Stretching zero-point energy of 1,1-dibromopropene

Consider the 8 bonds of 1,1-dibromopropene (SMILES CC=C(Br)Br), leaving out all other motion: 1 is C–Br (1.903 Å, a = 1.66 Å⁻¹); 2 is C–C (1.338 Å, a = 1.87 Å⁻¹); 3 is C–C (1.497 Å, a = 1.76 Å⁻¹); 4 is C–Br (1.903 Å, a = 1.64 Å⁻¹); 5 is C–H (1.096 Å, a = 1.92 Å⁻¹); 6 and 7 are C–H (1.104 Å, a = 1.95 Å⁻¹); 8 is C–H (1.098 Å, a = 1.92 Å⁻¹). With Δrᵢ a bond's extension and aᵢ its Morse parameter, let xᵢ = aᵢΔrᵢ ∈ ℝ, pᵢ = −i∂/∂xᵢ and yᵢ = 1 − exp(−xᵢ). Wilson's kinetic matrix and B3LYP/def2-SVP force constants, rounded and without couplings under 0.4%, give symmetric matrices g and f. In cm⁻¹, H = p·gp + y·fy, with

p·gp = 4.46p₁² + 9.82p₂² + 8.7p₃² + 4.35p₄² + 66.8(p₅² + p₈²) + 68.9(p₆² + p₇²) − 4.6p₁p₂ − 3.2p₁p₄ − 5.6p₂p₃ − 4.8p₂p₄ − 4.4p₂p₅ − 4.3p₃p₅ − 3.3(p₃p₆ + p₃p₇ + p₆p₈ + p₇p₈) − 3.6p₃p₈ − 3.1p₆p₇,
y·fy = 27100y₁² + 68900y₂² + 39900y₃² + 27500y₄² + 37600y₅² + 34400(y₆² + y₇²) + 37100y₈² + 5800y₁y₂ + 6200y₁y₄ + 4600y₂y₃ + 6000y₂y₄ + 690y₂y₅ − 760y₂y₈ + 1100y₃y₅ + 1600(y₃y₆ + y₃y₇) + 760y₃y₈ + 500y₆y₇.

Bound its lowest eigenvalue E. All claims are about this model, not about experiment.

Bounds, including any figure marked "at least", are rounded outwards (lower ones down, upper ones up); within lower bounds, ε and d·η/2 are rounded up. The percentages below come from the printed numbers.

Uncoupled, each bond would be a Morse oscillator with energy √(gᵢᵢfᵢᵢ) − gᵢᵢ/4, in all 346.543 + 820.101 + 587.002 + 344.781 + 1568.128 + 2·1522.307 + 1557.555 = 8268.724. Since |2gᵢⱼpᵢpⱼ| ≤ ε(gᵢᵢpᵢ² + gⱼⱼpⱼ²) for ε = |gᵢⱼ|/√(gᵢᵢgⱼⱼ), and likewise for f, paying for the cross terms leaves the shares (0.288, −0.105, 0.396, 0.268, 0.824, 0.884, 0.884, 0.875) of the gᵢᵢ and (0.818, 0.804, 0.887, 0.817, 0.978, 0.97, 0.97, 0.982) of the fᵢᵢ. With a share that is negative, this way of separating the bonds gives no useful bound.

Completing a square with any vector field F(x) gives p·gp ≥ div F − F·g⁻¹F. Take F = N(y − η) for a matrix N with diagonal d, so that div F = Σdᵢ(1 − yᵢ), and put η = f⁻¹d/2. What remains is a quadratic form, and

E ≥ tr N − d·η/2 whenever f − Nᵀg⁻¹N ⪰ 0.

For N = diag(143.3, 365.7, 332.5, 138.6, 1451.5, 1467.8, 1467.8, 1483.3) that matrix has the pivots 18900, 39300, 22600, 17500, 2960, 2530, 2110, 2.65, and E ≥ 6850.5 − 60.97. The choice N = √(gf) makes the matrix vanish. Its trace is half the sum of the harmonic frequencies 424.6, 762.4, 1088.2, 1688.2, 3029.0, 3102.2, 3171.9, 3174.2, which before their rounding is at least 8220.32. It has d = (312.79, 794.71, 569.58, 308.94, 1583.23, 1538.75, 1538.75, 1573.56) and η = (0.00470, 0.00520, 0.00546, 0.00452, 0.0209, 0.0221, 0.0221, 0.0212), whose unrounded values give d·η/2 ≤ 72.28.

From above, take the product of exp(−bᵢ(1 − mᵢ)xᵢ + bᵢyᵢ), with b = (77.95, 83.76, 67.72, 79.51, 23.72, 22.34, 22.34, 23.57) and means ⟨y⟩ = m = (0.00526, 0.00535, 0.0057, 0.00511, 0.0209, 0.0221, 0.0221, 0.0212). Its energy is 4098.38 (kinetic) + 4099.13 (variances) + 72.93 (m·fm). Ritz's method multiplies it by polynomials in y. Each distance below is to the best opposite bound, 8148.04 or 8148.96, relative to the anharmonic correction 72.28.

method | bound | distance | time
N diagonal | ≥ 6789.53 | 1880% | 40 ms
N on bonds that meet (32 entries) | ≥ 8110.6 | 53% | 70 ms
N full (64 entries) | ≥ 8148.04 | 1.3% | 40 ms
degree 0 (1 function) | ≤ 8270.5 | 169% | 60 ms
degree 2 (45 functions) | ≤ 8166.0 | 25% | 70 ms
degree 4 (495 functions) | ≤ 8151.5 | 4.8% | 100 ms
degree 6 (3003 functions) | ≤ 8148.96 | 1.3% | 300 ms

So 8148.04 ≤ E ≤ 8148.96 for 1,1-dibromopropene, and the uncoupled value is too high by at least 110.

Forcing some entries of N to zero, and maximizing its trace again, shows what the 5 kinds of pair with the largest |NᵢⱼNⱼᵢ| are worth; the loss is the fall in the lower bound. Couplings are relative to the geometric mean of the diagonal, and the correlation of the y's is the Ritz state's.

pairs | bonds | in g | in f | correlation | loss
(2,3) | C–C, C–C | −0.303 | 0.044 | −0.180 | 170
(2,4) | C–C, C–Br | −0.367 | 0.069 | −0.214 | 180
(1,2) | C–Br, C–C | −0.348 | 0.067 | −0.204 | 170
(1,4) | C–Br, C–Br | −0.363 | 0.114 | −0.297 | 130
(2,5) | C–C, C–H | −0.086 | 0.007 | −0.045 | 56

For other masses, recalculate the full N, and the Ritz value at degree 6 with b and m adapted to the new g. A deuteron on bond 5 makes g₅₅ = 35.99 and 7729.88 ≤ E ≤ 7730.87. A deuteron on bond 6 makes g₆₆ = 37.12 and 7745.13 ≤ E ≤ 7746.05. A deuteron on bond 8 makes g₈₈ = 35.99 and 7735.67 ≤ E ≤ 7736.59. In this model deuterium therefore prefers bond 5 (C–H), by at least 4.8 cm⁻¹.

Gaps and ratios use the printed bounds unless stated. Intermediate decimals and uncertified values are each rounded from full precision. The final lower bound is that of the full N, kept to eight decimals.